When does the finite-range well (1 − r)(1 + 4r) first bind in the s wave? Pointwise and averaged bounds

Take H = −∇² − g v(r) (ħ = 1, mass ½) in the continuum in three dimensions, with v(r) = (1 − r)(1 + 4r) for r < 1 and v = 0 beyond. Bound states with ℓ = 0 appear at g = g₁, g₂, …. Write the radial function at zero energy as f, and bound g₁ by iterating from f₀ = 1. Compare the start 1 − r⁴/5, and the case of ℓ = 1.

Bounds are rounded outwards (lower ones down, upper ones up), and Temple's parameter ρ is rounded down. Errors and gaps come from the printed numbers.

Let h = Gf be the bounded solution of −h″ − 2h′/r = v f on r ≤ 1 with h′(1) = −h(1), which joins on to the radial function 1/r outside. G has a positive kernel and eigenvalues 1/gⱼ, so g₁ lies between the extremes of f/Gf for any positive f (Collatz–Wielandt). Put fₙ₊₁ = Gfₙ.

v f₀ = 1 + 3r − 4r²
f₁ = 1/2 − r²/6 − r³/4 + r⁴/5
f₀/f₁ has its minimum 1/(1/2) = 2 at r = 0, and has its maximum 1/(17/60) = 60/17 ≈ 3.5294 at r = 1. Indeed f₀ − 2f₁ = r²(10 + 15r − 12r²)/30 ≥ 0.
v f₁ = 1/2 + 3r/2 − 13r²/6 − 3r³/4 + 7r⁴/60 + 8r⁵/5 − 4r⁶/5
f₂ = 13/63 − r²/12 − r³/8 + 13r⁴/120 + r⁵/40 − r⁶/360 − r⁷/35 + r⁸/90
f₁/f₂ has its minimum (1/2)/(13/63) = 63/26 ≈ 2.4231 at r = 0, and has its maximum (17/60)/(1/9) = 51/20 = 2.55 at r = 1.
v f₂ = 13/63 + 13r/21 − 229r²/252 − 3r³/8 + r⁴/15 + 17r⁵/20 − 13r⁶/36 − 23r⁷/168 − 4r⁸/63 + 31r⁹/210 − 2r¹⁰/45
f₃ = 5515/66528 − 13r²/378 − 13r³/252 + 229r⁴/5040 + r⁵/80 − r⁶/630 − 17r⁷/1120 + 13r⁸/2592 + 23r⁹/15120 + 2r¹⁰/3465 − 31r¹¹/27720 + r¹²/3510
f₂/f₃ has its minimum (13/63)/(5515/66528) = 13728/5515 ≈ 2.4892 at r = 0, and has its maximum (1/9)/(115121/2594592) = 288288/115121 ≈ 2.5042 at r = 1.

G is symmetric, so aᵢ₊ⱼ = ∫₀¹ r² v fᵢ fⱼ dr depends only on i + j, and each aₖ/aₖ₊₁ is a Rayleigh quotient above g₁.
a₀ = 1/3 + 3/4 − 4/5 = 17/60 ≈ 0.2833333
a₁ = 1/6 + 3/8 − 13/30 − 1/8 + 1/60 + 1/5 − 4/45 = 1/9 ≈ 0.1111111, a₀/a₁ = 51/20 = 2.55
a₂ = 115121/2594592 ≈ 0.04436960, a₁/a₂ = 288288/115121 ≈ 2.504217
a₃ = 1565801/88216128 ≈ 0.01774960, a₂/a₃ = 3914114/1565801 ≈ 2.499752
a₄ ≈ 0.007101945, a₃/a₄ ≈ 2.499259

Temple's inequality needs a number ρ ≤ g₂. Here Tr G = ∫₀¹ r v dr = 1/2 = 0.5, so g₁ ≤ a₁/a₂ ≤ 2.505 gives g₂ ≥ 1/(1/2 − 1/2.505) ≥ 9.92. With ρ = 9.92, g₁ ≥ (ρaₖ₊₁ − aₖ)/(ρaₖ₊₂ − aₖ₊₁) if the numerator is positive, and k = 0 gives about 0.818889/0.329035. The row for fₙ gives the extremes of fₙ₋₁/fₙ, and then Temple's lower and Rayleigh's upper bound from the unrounded moments up to a₂ₙ, each pair with its relative gap.

iterate | least ratio | greatest | gap/g₁ | Temple | Rayleigh | gap/g₁
f₁ | 2.00 | 3.53 | 61% | 2.488 | 2.5043 | 0.65%
f₂ | 2.423 | 2.550 | 5.1% | 2.49909 | 2.499260 | 0.0068%
f₃ | 2.4892 | 2.5043 | 0.60% | 2.4991940 | 2.49919623 | 0.000089%

A validated node count gives 2.499195372 < g₁ < 2.499195373, and g₂ ≈ 21.49. Measured from the middle of that interval, the last step divided the least ratio's error by 7.6 and Rayleigh's by 75. Knowing g₂ ≥ 21.4 would raise Temple's bound at f₂ to 2.4991938, and cut its error from 0.0042% to 0.000063%.

Starting instead from f₀ = 1 − r⁴/5:
v f₀ = 1 + 3r − 4r² − r⁴/5 − 3r⁵/5 + 4r⁶/5
f₁ = 101/210 − r²/6 − r³/4 + r⁴/5 + r⁶/210 + 3r⁷/280 − r⁸/90
f₀/f₁ has its minimum 1/(101/210) = 210/101 ≈ 2.0792 at r = 0, and has its maximum (4/5)/(677/2520) = 2016/677 ≈ 2.9778 at r = 1. Indeed f₀ − (210/101)f₁ = r²(2100 + 3150r − 3732r² − 60r⁴ − 135r⁵ + 140r⁶)/6060 ≥ 0.
v f₁ = 101/210 + 101r/70 − 439r²/210 − 3r³/4 + 7r⁴/60 + 8r⁵/5 − 167r⁶/210 + r⁷/40 + r⁸/504 − 8r⁹/105 + 2r¹⁰/45
f₂ = 16397/83160 − 101r²/1260 − 101r³/840 + 439r⁴/4200 + r⁵/40 − r⁶/360 − r⁷/35 + 167r⁸/15120 − r⁹/3600 − r¹⁰/55440 + 2r¹¹/3465 − r¹²/3510
f₁/f₂ has its minimum (101/210)/(16397/83160) = 39996/16397 ≈ 2.4392 at r = 0, and has its maximum (677/2520)/(1145873/10810800) = 2904330/1145873 ≈ 2.5346 at r = 1.
a₀ = 1/3 + 3/4 − 4/5 − 2/35 − 3/20 + 8/45 + 1/275 + 1/100 − 4/325 = 229997/900900 ≈ 0.2552969
a₁ ≈ 0.1011279, a₀/a₁ ≈ 2.524495
a₂ ≈ 0.04042007, a₁/a₂ ≈ 2.501923
So a₁/a₂ gives g₁ ≤ 2.5020, an error of 0.11% instead of 0.20%, and f₁/f₂ lies between 2.439 and 2.535, a gap of 3.8% instead of 5.1%.

For ℓ = 1, the radial function is r f, −h″ − 4h′/r = v f with h′(1) = −3h(1), and aᵢ₊ⱼ = ∫₀¹ r⁴ v fᵢ fⱼ dr. From f₀ = 1:
v f₀ = 1 + 3r − 4r²
f₁ = 1/6 − r²/10 − r³/6 + r⁴/7
f₀/f₁ has its minimum 1/(1/6) = 6 at r = 0, and has its maximum 1/(3/70) = 70/3 ≈ 23.333 at r = 1. Indeed f₀ − 6f₁ = r²(21 + 35r − 30r²)/35 ≥ 0.
v f₁ = 1/6 + r/2 − 23r²/30 − 7r³/15 + 3r⁴/70 + 23r⁵/21 − 4r⁶/7
f₂ = 1681/88200 − r²/60 − r³/36 + 23r⁴/840 + 7r⁵/600 − r⁶/1260 − 23r⁷/1470 + r⁸/154
f₁/f₂ has its minimum (1/6)/(1681/88200) = 14700/1681 ≈ 8.7448 at r = 0, and has its maximum (3/70)/(103/27720) = 1188/103 ≈ 11.534 at r = 1.
a₀ = 1/5 + 1/2 − 4/7 = 9/70 ≈ 0.1285714
a₁ = 1/30 + 1/12 − 23/210 − 7/120 + 1/210 + 23/210 − 4/77 = 103/9240 ≈ 0.01114719, a₀/a₁ = 1188/103 ≈ 11.53398
a₂ = 103479/98098000 ≈ 0.001054853, a₁/a₂ = 3280550/310437 ≈ 10.56752
a₃ ≈ 0.0001016987, a₂/a₃ ≈ 10.37234
a₄ ≈ 9.849936×10⁻⁶, a₃/a₄ ≈ 10.32481
Tr G = 1/6 ≈ 0.16667 and g₁ ≤ a₁/a₂ ≤ 10.57 allow ρ = 13.8. Temple's quotient at f₂ is about 0.000348589/0.0000342304, so the moments give 10.18 ≤ g₁ ≤ 10.325, while f₁/f₂ lies between 8.7 and 11.6. These gaps are 1.4% and 28% of the node count's g₁ ≈ 10.31.